One electron on the bare nuclei of CH₈Si₂ (SMILES [SiH3]C[SiH3])

The 11 nuclei of CH₈Si₂ are fixed by this idealized Z-matrix, in bohr and degrees:
Si1
C2 Si1 3.5
Si3 C2 3.5 Si1 107
H4 Si1 2.8 C2 109 Si3 180
H5 Si1 2.8 C2 112 Si3 60
H6 Si1 2.8 C2 112 Si3 −60
H7 C2 2.05 Si1 111 H4 60
H8 C2 2.05 Si1 111 H4 −60
H9 Si3 2.8 C2 112 Si1 60
H10 Si3 2.8 C2 112 Si1 −60
H11 Si3 2.8 C2 109 Si1 180
One nonrelativistic electron in ℝ³ has H = −½Δ − Σ Zᵢ/rᵢ in atomic units. We enclose the deepest levels of this ion, CH₈Si₂⁴¹⁺.

Bounds are rounded outwards (lower ones down, upper ones up). Percentages come from the printed numbers.

Near a nucleus Z, the other 10 attract by Φ + U₁ + U₂ + …, where the multipole Uₗ has the angular mean square (Mₗrˡ)²/(2l+1), so M₁ is the field. Its 1s level should be near e = −Z²/2 − Φ. Distances are shown rounded, but all sums use them unrounded.
Si1: Φ = 6/3.5 + 14/5.63 + 3×1/2.8 + 2×1/4.65 + 2×1/6.35 + 1/8.09 ≈ 6.143, so e ≈ −104.143. The fields, 0.49 from C2, 0.44 from Si3, 0.13 from H4, 0.13 from H5 and 6 more, combine to M₁ = 0.882; M₂ = 0.166 and M₃ = 0.071.
Si3: Φ = 14/5.63 + 6/3.5 + 1/8.09 + 2×1/6.35 + 2×1/4.62 + 3×1/2.8 ≈ 6.145, so e ≈ −104.145. The fields, 0.49 from C2, 0.44 from Si1, 0.13 from H9, 0.13 from H10 and 6 more, combine to M₁ = 0.882; M₂ = 0.166 and M₃ = 0.071.

Cutting space into disjoint balls and their exterior, with Neumann conditions, lowers every level. For a nucleus alone in a ball of radius d, the slopes of hydrogen's regular s and p solutions at Zd give floors, in units of Z²: Si (d = 1) has its first two levels above −0.501×196 and −0.127×196; C (d = 0.7) has no level under −0.522×36; H (d = 0.6) has no level under −2.557. In Si1's ball the others attract by at most Σ Z/(distance − 1) ≈ 6/2.5 + 14/4.63 + 3×1/1.8 + 2×1/3.65 + 2×1/5.35 + 1/7.09, which rounds up to 8.2. The exterior's potential is harmonic, so it is lowest on some ball's surface. For each ball, here are that attraction, the floors under its first two levels, and the floor under the potential on its surface.
ball | others | first | second | surface
Si1, Si3 | 8.2 | −106.4 | −33.1 | −22.2
C2 | 12.9 | −31.7 | – | −21.5
H7 (the worst H) | 12.6 | −15.2 | – | −14.3
So at most 2 levels lie under ρ = −33.1, set by Si1's second level, and the ground energy is at least −106.4, against −882 for the united atom. The balls tried give no ρ a full hartree above the 1s levels of C, so those aren't enclosed.

With that count, Temple's lower bound lies about σ²/(−33.1 − e) under the energy of a trial function with variance σ². A plain 1s has σ² ≈ M₁²/Z² + 9M₂²/2Z⁴ + 45M₃²/Z⁶. The factor 1 + Σ Uₗ(1/(lZ²) + r/((l+1)Z)), over l ≤ L, cancels those multipoles and gains about 9M₁²/4Z⁴ + 15M₂²/2Z⁶ + 525M₃²/8Z⁸.
Si1: σ² ≈ 0.882²/196 + 0.166²/8537 + 0.071²/167323 ≈ 0.0040, and with every remainder bounded it is at most 0.0040, costing 0.0040/71.0 = 5.6×10⁻⁵. Polarizing gains 4.6×10⁻⁵ + 2.7×10⁻⁸ + 2.2×10⁻¹⁰, and leaves σ² ≤ 3.6×10⁻⁶, 4.8×10⁻⁸, 1.6×10⁻⁸ for L = 1, 2, 3.
Si3: σ² ≈ 0.882²/196 + 0.166²/8537 + 0.071²/167323 ≈ 0.0040, and with every remainder bounded it is at most 0.0040, costing 0.0040/71.0 = 5.6×10⁻⁵. Polarizing gains 4.6×10⁻⁵ + 2.7×10⁻⁸ + 2.2×10⁻¹⁰, and leaves σ² ≤ 3.6×10⁻⁶, 4.8×10⁻⁸, 1.6×10⁻⁸ for L = 1, 2, 3.

Lehmann's method treats the 2 functions together: if (H−λ)(H−ρ) is negative on the span of m of them, m levels lie between λ and ρ. Terms between sites are bounded by Cauchy–Schwarz. This and Ritz's upper bounds take 0.2 s of interval arithmetic. The table has each level's enclosure without polarization, its widths before rounding as L grows, and the best enclosure.
level | near | L=0 | widths at L=1, 2, 3 | best | width/Φ
1 | Si3 | [−104.145197, −104.145139] | 5×10⁻⁸, 7×10⁻¹⁰, 2×10⁻¹⁰ | [−104.145185526, −104.145185525] | 2×10⁻⁸%
2 | Si1 | [−104.142781, −104.142724] | 5×10⁻⁸, 7×10⁻¹⁰, 2×10⁻¹⁰ | [−104.142770011, −104.142770009] | 3×10⁻⁸%

Only the rounding of the Z-matrix makes Φ differ within {Si1, Si3}, which symmetry would make equivalent. To more digits Si3's e is in [−104.1451400, −104.1451399], so level 1 lies between 4.55×10⁻⁵ and 4.57×10⁻⁵ below it. The balls' −106.4 was 2.2% too low.